Enclosing the natural occupation numbers of p-quinone methide

p-Quinone methide, C₇H₆O, is the planar ring C(O)–CH–CH–C(CH₂)–CH–CH, numbered 1 to 6 in that order, with O7 on C1 and C8 on C4. The ring atoms lie on a circle in the yz plane, with z pointing from its centre to C1 and numbers increasing from +z towards +y, and outside bonds are radial (120° angles within substituents). Its bonds, and their symmetric copies, are C1–C2 = 1.48, C2–C3 = 1.36, C3–C4 = 1.46, C1–O7 = 1.23, C4–C8 = 1.36 and C–H = 1.09 Å. Ĥ is the Coulomb Hamiltonian of 8 π electrons (48 more are frozen) in 8 orbitals: π₁² π₂² π₃² π₄² of Hartree–Fock (RHF) in cc-pVDZ, and the 4 virtual π combinations closest to the STO-3G space. Its rounded integrals define a finite-basis problem, not the continuum one. Energies are in mEh, with totals counted from E(RHF) = −343.420 Eh. The Fock levels are π₁ −551 (29% on C1), π₂ −477 (29% on C4), π₃ −381, π₄ −328 (31% on C8), π₅ 109 (29% on C8), π₆ 250, π₇ 301 (30% on C1) and π₈ 452. Percentages are uncertified weights of orbitals on atoms and, below, of vectors in excitations i → a of the RHF determinant (only the largest are listed).

ψ is the lowest of 924 ¹A₁ states (in C₂v), and n₁ ≥ … ≥ n₈ are the eigenvalues of its spin-summed one-electron density matrix. Given sharp floors L under its energy and β under the next level, bound them from the energies E and occupations of trial states φ: the normalized Møller–Plesset wavefunctions through a given order. Bounds are rounded outwards. Widths are taken from the printed bounds; other table entries, intermediate steps and diagnostics use unrounded values.

As an exception, sums of occupations come from their rounded bounds. The margin (±) from Weyl's inequality is rounded up.

The second ¹A₁ level (28% π₄² → π₅²), rounded down, is β = 178. A verified Cholesky factorization of Ĥ − β plus a rank-one term proves that only ψ lies below it (this step needs the whole matrix, and is not timed below). A converged Temple bound gives L ≈ −103.288. By Eckart, the angle between φ and ψ has sin²θ ≤ (E − L)/(β − L). Half of any orbital's occupation is a probability, sin²α, and no measurement separates two states by more than their angle, so α moves by at most θ. By min–max this holds for each n_k.

Order 2 lies 7.0571 above L, so θ ≤ arcsin √(7.0571/281.288) ≈ 0.1591. Its n₅ = 0.0733 has α = 0.1927, so ψ's lies between 2 sin²(0.1927 − θ) and 2 sin²(0.1927 + θ), in [0.002, 0.238]. Its n₄ = 1.9383 has α = 1.3942, so ψ's lies between 2 sin²(1.3942 − θ) and 2 sin²(1.3942 + θ), in [1.782, 2]. Weyl's inequality with the trace distance gives only n₅ = 0.0733 ± 0.317, which does not even prove it positive. The last column divides by the uncertified true n₅ = 0.124.
φ | dimension | ms to find φ | E − L | θ ≤ | true θ (uncertified) | n₄ of φ | of ψ | n₅ of φ | of ψ | width/n₅
RHF | 1 | <0.1 | 103 | 0.651 | 0.38 | 2 | [1.265, 2] | 0 | [0, 0.735] | 5.9
order 1 | 87 | 0.4 | 23.8 | 0.296 | 0.20 | 1.9694 | [1.668, 2] | 0.0363 | [0, 0.349] | 2.8
order 2 | 625 | 0.8 | 7.06 | 0.160 | 0.11 | 1.9383 | [1.782, 2] | 0.0733 | [0.002, 0.238] | 1.9
order 3 | 913 | 1 | 2.29 | 0.0904 | 0.062 | 1.9176 | [1.831, 1.975] | 0.0969 | [0.034, 0.189] | 1.2
order 4 | 924 | 1 | 0.758 | 0.0520 | 0.034 | 1.9055 | [1.856, 1.945] | 0.1102 | [0.067, 0.163] | 0.77
order 6 | 924 | 2 | 0.0799 | 0.0169 | 0.011 | 1.8950 | [1.879, 1.910] | 0.1211 | [0.105, 0.138] | 0.27
order 8 | 924 | 3 | 0.00813 | 0.00538 | 0.0036 | 1.8920 | [1.8871, 1.8969] | 0.1238 | [0.118, 0.130] | 0.097

With order 8's θ ≤ 0.00538:
occupation | φ's natural orbital | in φ | α | in ψ
n₁ | 89% π₁ | 1.9553 | 1.4208 | [1.9520, 1.9585]
n₂ | 89% π₂ | 1.9399 | 1.3965 | [1.9361, 1.9435]
n₃ | 100% π₃ | 1.9272 | 1.3789 | [1.9231, 1.9312]
n₄ | 98% π₄ | 1.8920 | 1.3363 | [1.8871, 1.8969]
n₅ | 99% π₅ | 0.1238 | 0.2514 | [0.118, 0.130]
n₆ | 100% π₆ | 0.0698 | 0.1879 | [0.0658, 0.0738]
n₇ | 99% π₇ | 0.0551 | 0.1667 | [0.0516, 0.0587]
n₈ | 100% π₈ | 0.0369 | 0.1363 | [0.0340, 0.0399]

The weak occupations, from n₅ on, add up to [0.269, 0.303], while 8 less the others gives [0.269, 0.302]. Between 0.02 and 1.98, a common rule for choosing active orbitals, lie n₁ to n₈, and provably no others. Lowering L by 0.1 would widen n₅ to [0.105, 0.144], by 1 to [0.072, 0.188] and by 10 to [0.008, 0.360].